Magnetization steps of spins 1/2 on a 10-site fragment of the face-centred cubic lattice

All 10 sites have spin s = 1/2. H = Σ J Sᵢ·Sⱼ over 19 bonds:
J = 1 on 1–3, 1–5, 2–3, 2–6, 2–7, 3–5, 3–6, 3–7, 3–8, 4–5, 4–8, 4–9, 5–8, 5–9, 6–7, 6–8, 6–10, 8–9, 8–10
Bound the lowest energy E(S) of each total spin. With M the total Sᶻ, which M are provably the ground state's in H − hM?

Bounds on E(S) are rounded outwards (lower ones down, upper ones up), and the largest ε is rounded up. Gaps, steps and percentages come from the printed numbers.

The polarized state has E(5) = 19×0.25 = 4.75. A magnon Σ uᵢS⁻ᵢ lowers this by ε if εuᵢ = Σⱼ J sⱼ(uᵢ − uⱼ). Here Σⱼ J sⱼ is 1 on {1,10}, 1.5 on {2,4,7,9}, 3 on {3,8} and 2.5 on {5,6}, which leads to ε(ε − 1)(ε − 2)²(ε − 5/2)(ε − 7/2)(ε⁴ − 8ε³ + (81/4)ε² − (35/2)ε + 19/4) = 0. The largest ε is the top root of ε⁴ − 8ε³ + (81/4)ε² − (35/2)ε + 19/4, just under 3.7781. Magnons are bosons whose hard cores and SᶻSᶻ repulsion (J > 0) only raise the energy, so E(5 − k) ≥ 4.75 − 3.7781k, and ε is the saturation field.

For S = 2, split H − M into solvable pieces, whose minima add up to a lower bound. S(A) sums the spins on the sites A, and a ⊗ b → c gives the sizes of two spins and of their sum. M′ is a piece's own M:
  S₃·S₈ is least at 1/2 ⊗ 1/2 → 0: −0.75
  0.5 S(1,3,5)² is least at spin 1/2: 0.5×0.75 = 0.375; likewise S(6,8,10)²
  0.5 S(2,3,6,7)² − M′ is least at spin 0: 0.5×0 − 1×0 = 0; likewise S(4,5,8,9)²
The pieces' fields total 0 on 1, 10; 1 on 2…9. The field missing on single spins costs at most 2×1×(1/2) = 1. Subtract the squares' s(s+1) terms, 5.25. The sum is −0.75 + 2×0.375 − 1 − 5.25 = −6.25, so at M = S, E(S) ≥ −6.25 + S.

A moment bound minimizes ⟨H⟩ requiring only ⟨O†O⟩ ≥ 0 for spin polynomials O of a given degree (at degree 3, scalars and vectors on connected sites), and that S² acts as S(S+1) in the moments used. From degree 2 it also uses two facts about a sector's lowest state: ⟨[H, Sᵢ·Sⱼ×Sₖ]⟩ = 0, and ⟨[O, [H, O]]⟩ ≥ 0 for O = Σ c Sᵢ·Sⱼ. At S = 2 the sizes are 17 (<0.1 s), 175 (0.1 s) and 504 (0.5 s) moments. Certified bounds on E(S), with the pieces retuned for each S:
S | multiplets | magnons ≥ | pieces ≥ | degree 1 ≥ | degree 2 ≥ | degree 3 ≥ | trial ≤
4 | 9 | 0.971 | 0.591 | −2.995 | 0.971 | 0.971 | 0.972
3 | 35 | −2.807 | −2.417 | −4.907 | −1.604 | −1.542 | −1.541
2 | 75 | −6.585 | −4.250 | −5.818 | −3.249 | −3.199 | −3.197
1 | 90 | −10.363 | −5.250 | −6.001 | −3.980 | −3.879 | −3.865
0 | 42 | −14.141 | −5.250 | −6.001 | −4.209 | −4.209 | −4.208

Relative to the spectrum's width, about 4.75 + 4.208 = 8.958, the worst gaps to the trial energies are 111% for magnons (at S = 0), 15% for pieces (at S = 1), 44% for degree 1 (at S = 4), 1.3% for degree 2 (at S = 1) and 0.16% for degree 3 (at S = 1).

M = S is lowest wherever its trial energy − hS is below the lower bound − hS′ of every other spin S′. That proves these steps below saturation:
  M = 0 between h = 0 and −3.879 + 4.208 = 0.329
  M = 1 between h = −3.865 + 4.209 = 0.344 and −3.199 + 3.865 = 0.666
  M = 2 between h = −3.197 + 3.879 = 0.682 and −1.542 + 3.197 = 1.655
  M = 3 between h = −1.541 + 3.199 = 1.658 and 0.971 + 1.541 = 2.512
  M = 4 between h = 0.972 + 1.542 = 2.514 and 4.75 − 0.972 = 3.778
The widest of these, at 4/5 of the full M, spans 33% of the saturation field.